8 bosons with Coulomb, linear and harmonic forces in 2D

In the 2D continuum (ħ = 1), 8 bosons have H = Σ pᵢ²/2 + Σ (−1/rᵢⱼ + rᵢⱼ + rᵢⱼ²), with 28 pairs. Bound the lowest energy E at zero total momentum.

Final and intermediate bounds are rounded outwards (lower ones down, upper ones up), with their coefficients rounded in the safe direction. Gaps come from the printed numbers.

1. Hall and Post's identity. At zero total momentum Σ pᵢ² = Σ (pᵢ − pⱼ)²/8, so H is 1/4 of a sum over pairs of h = −∇² − 4/r + 4r + 4r².

2. A Coulomb envelope. Positive powers of r are convex in 1/r, so they lie above their tangents, and −∇² − g/r ≥ −g²/(2ℓ + 1)² at angular momentum ℓ.
Touching at r = 0.1, h ≥ −∇² + 0.92 − 4.048/r ≥ 0.92 − 4.048²/1 ≥ −15.47.
So E ≥ 7(−15.47) ≥ −108.3.

3. Local energies. If φu > 0 and Q = r(h − ε)(φu)/φ ≥ 0, then h ≥ ε at that angular momentum, by Barta's inequality. The polynomial u is the series solution of Q = 0, cut off and rounded down.
ε = −16.0, φ = exp(−4.3r − 0.5r²): Q = −ru″ − (1 − 8.6r − 2r²)u′ + (0.3 − 0.49r − 4.6r² + 3r³)u.
Then u = 1 + 0.3r gives Q ≥ 2.18r − 4.15r² + 1.62r³ + 0.9r⁴ ≥ r(r − 0.78)²(3.02 + 0.9r), term by term.
ε = −14.74, φ = exp(−4.6r − 0.5r²): Q = −ru″ − (1 − 9.2r − 2r²)u′ + (0.6 − 4.42r − 5.2r² + 3r³)u.
Then u = 1 + 0.6r + 0.36r² gives Q ≥ 0.02r + 0.188r² − 0.272r³ − 0.072r⁴ + 1.08r⁵ ≥ r²(r − 0.32)²(0.619 + 1.08r), term by term.
The first polynomial gives E ≥ 7(−16.0) = −112, and the last E ≥ 7(−14.74) ≥ −103.2.

4. A trial state. With all 8 in exp(−r²/2), the relative motion has the oscillator energy 7, half of it kinetic, and Σ⟨1/rᵢⱼ⟩ = 28·√(π/2) ≥ 35.092, Σ⟨rᵢⱼ⟩ = 28·√(π/2) ≤ 35.093 and Σ⟨rᵢⱼ²⟩ = 28·2 = 56.

5. The upper bound. Stretching that state by t gives ⟨H⟩ ≤ 7/(2t²) − 35.092/t + 35.093t + 56t². At t = 0.19, E ≤ −79.0.

Result: −103.2 ≤ E ≤ −79.0. Relative to the trial state's kinetic energy, (7/2)/0.19² ≈ 97.0, the gaps are 30.2% (Coulomb envelope), 34.0% (first polynomial) and 24.9% (last polynomial). The pair's numerical solution, which guided each ε, would give −102.8 (uncertified).

Second case. 8 bosons have H = Σ pᵢ²/2 + Σ (−2/rᵢⱼ + rᵢⱼ + rᵢⱼ²/4), with 28 pairs.

1. Hall and Post's identity. At zero total momentum Σ pᵢ² = Σ (pᵢ − pⱼ)²/8, so H is 1/4 of a sum over pairs of h = −∇² − 8/r + 4r + r².

2. A Coulomb envelope.
Touching at r = 0.06, h ≥ −∇² + 0.4908 − 8.014832/r ≥ 0.4908 − 8.014832²/1 ≥ −63.75.
So E ≥ 7(−63.75) = −1785/4 ≥ −446.3.

3. Local energies.
ε = −69, φ = exp(−8.1r − 0.25r²): Q = −ru″ − (1 − 16.2r − r²)u′ + (0.1 + 4.39r − 4.1r² + 0.75r³)u.
Then u = 1 + 0.1r gives Q ≥ 6.02r − 3.57r² + 0.34r³ + 0.075r⁴ ≥ r(r − 2.8)²(0.76 + 0.075r), term by term.
ε = −63.60, φ = exp(−8.1r − 0.25r²): Q = −ru″ − (1 − 16.2r − r²)u′ + (0.1 − 1.01r − 4.1r² + 0.75r³)u.
Then u = 1 + 0.1r + 0.15r² gives Q ≥ 0.02r + 0.774r² + 0.488r³ − 0.54r⁴ + 0.112r⁵ ≥ r²(r − 2.7)²(0.0648 + 0.112r), term by term.
The first polynomial gives E ≥ 7(−69) = −483, and the last E ≥ 7(−63.60) = −445.2.

4. A trial state. As in the last case.

5. The upper bound. Stretching that state by t gives ⟨H⟩ ≤ 7/(2t²) − 70.184/t + 35.093t + 14t². At t = 0.1, E ≤ −348.1.

Result: −445.2 ≤ E ≤ −348.1. Relative to the trial state's kinetic energy, (7/2)/0.1² = 350, the gaps are 28.1% (Coulomb envelope), 38.5% (first polynomial) and 27.7% (last polynomial). The pair's numerical solution would give −444.3 (uncertified).

Third case. 8 bosons have H = Σ pᵢ²/2 + Σ (1/rᵢⱼ + 2rᵢⱼ + rᵢⱼ²/2), with 28 pairs.

1. Hall and Post's identity. At zero total momentum Σ pᵢ² = Σ (pᵢ − pⱼ)²/8, so H is 1/4 of a sum over pairs of h = −∇² + 4/r + 8r + 2r².

2. A Coulomb envelope.
Touching at r = 0.67, h ≥ −∇² + 13.4134 − 0.794252/r ≥ 13.4134 − 0.794252²/1 ≥ 12.782.
So E ≥ 7·12.782 ≥ 89.47.

3. Local energies.
ε = 15.0, φ = exp(−r − 0.56r²): Q = −ru″ − (1 − 2r − 2.24r²)u′ + (5 − 13.76r + 5.76r² + 0.7456r³)u.
Then u = 1 + 5r gives Q ≥ 21.2r − 51.9r² + 29.5r³ + 3.72r⁴ ≥ r(r − 0.77)²(35.2 + 3.72r), term by term.
ε = 15.6, φ = exp(−1.6r − 0.56r²): Q = −ru″ − (1 − 3.2r − 2.24r²)u′ + (5.6 − 15.92r + 4.416r² + 0.7456r³)u.
Then u = 1 + 5.6r + 8.3r² gives Q ≥ 0.16r + 27.4r² − 69.5r³ + 40.8r⁴ + 6.18r⁵ ≥ r²(r − 0.74)²(49.9 + 6.18r), term by term.
ε = 15.89, φ = exp(−2.2r − 0.56r²): Q = −ru″ − (1 − 4.4r − 2.24r²)u′ + (6.2 − 18.49r + 3.072r² + 0.7456r³)u.
Then u = 1 + 6.2r + 11.8r² + 8.81r³ gives Q ≥ 0.03r + 0.032r² + 25.38r³ − 62.83r⁴ + 35.86r⁵ + 6.568r⁶ ≥ r³(r − 0.730)²(45.44 + 6.568r), term by term.
ε = 16.07, φ = exp(−2.8r − 0.56r²): Q = −ru″ − (1 − 5.6r − 2.24r²)u′ + (6.8 − 21.67r + 1.728r² + 0.7456r³)u.
Then u = 1 + 6.8r + 15.66r² + 16.83r³ + 8.780r⁴ gives Q ≥ 0.01r + 0.014r² + 0.0086r³ + 36.898r⁴ − 70.836r⁵ + 27.720r⁶ + 6.5463r⁷ ≥ r⁴(r − 0.955)²(40.22 + 6.5463r), term by term.
The first polynomial gives E ≥ 7·15.0 = 105, and the last E ≥ 7·16.07 = 112.49.

4. A trial state. With all 8 in exp(−r²/2), the relative motion has the oscillator energy 7, half of it kinetic, and Σ⟨1/rᵢⱼ⟩ = 28·√(π/2) ≤ 35.093, Σ⟨rᵢⱼ⟩ = 28·√(π/2) ≤ 35.093 and Σ⟨rᵢⱼ²⟩ = 28·2 = 56.

5. The upper bound. Stretching that state by t gives ⟨H⟩ ≤ 7/(2t²) + 35.093/t + 70.186t + 28t². At t = 0.65, E ≤ 119.73.

Result: 112.49 ≤ E ≤ 119.73. Relative to the trial state's kinetic energy, (7/2)/0.65² ≈ 8.28, the gaps are 365% (Coulomb envelope), 178% (first polynomial) and 87.4% (last polynomial). The pair's numerical solution would give 113.08 (uncertified).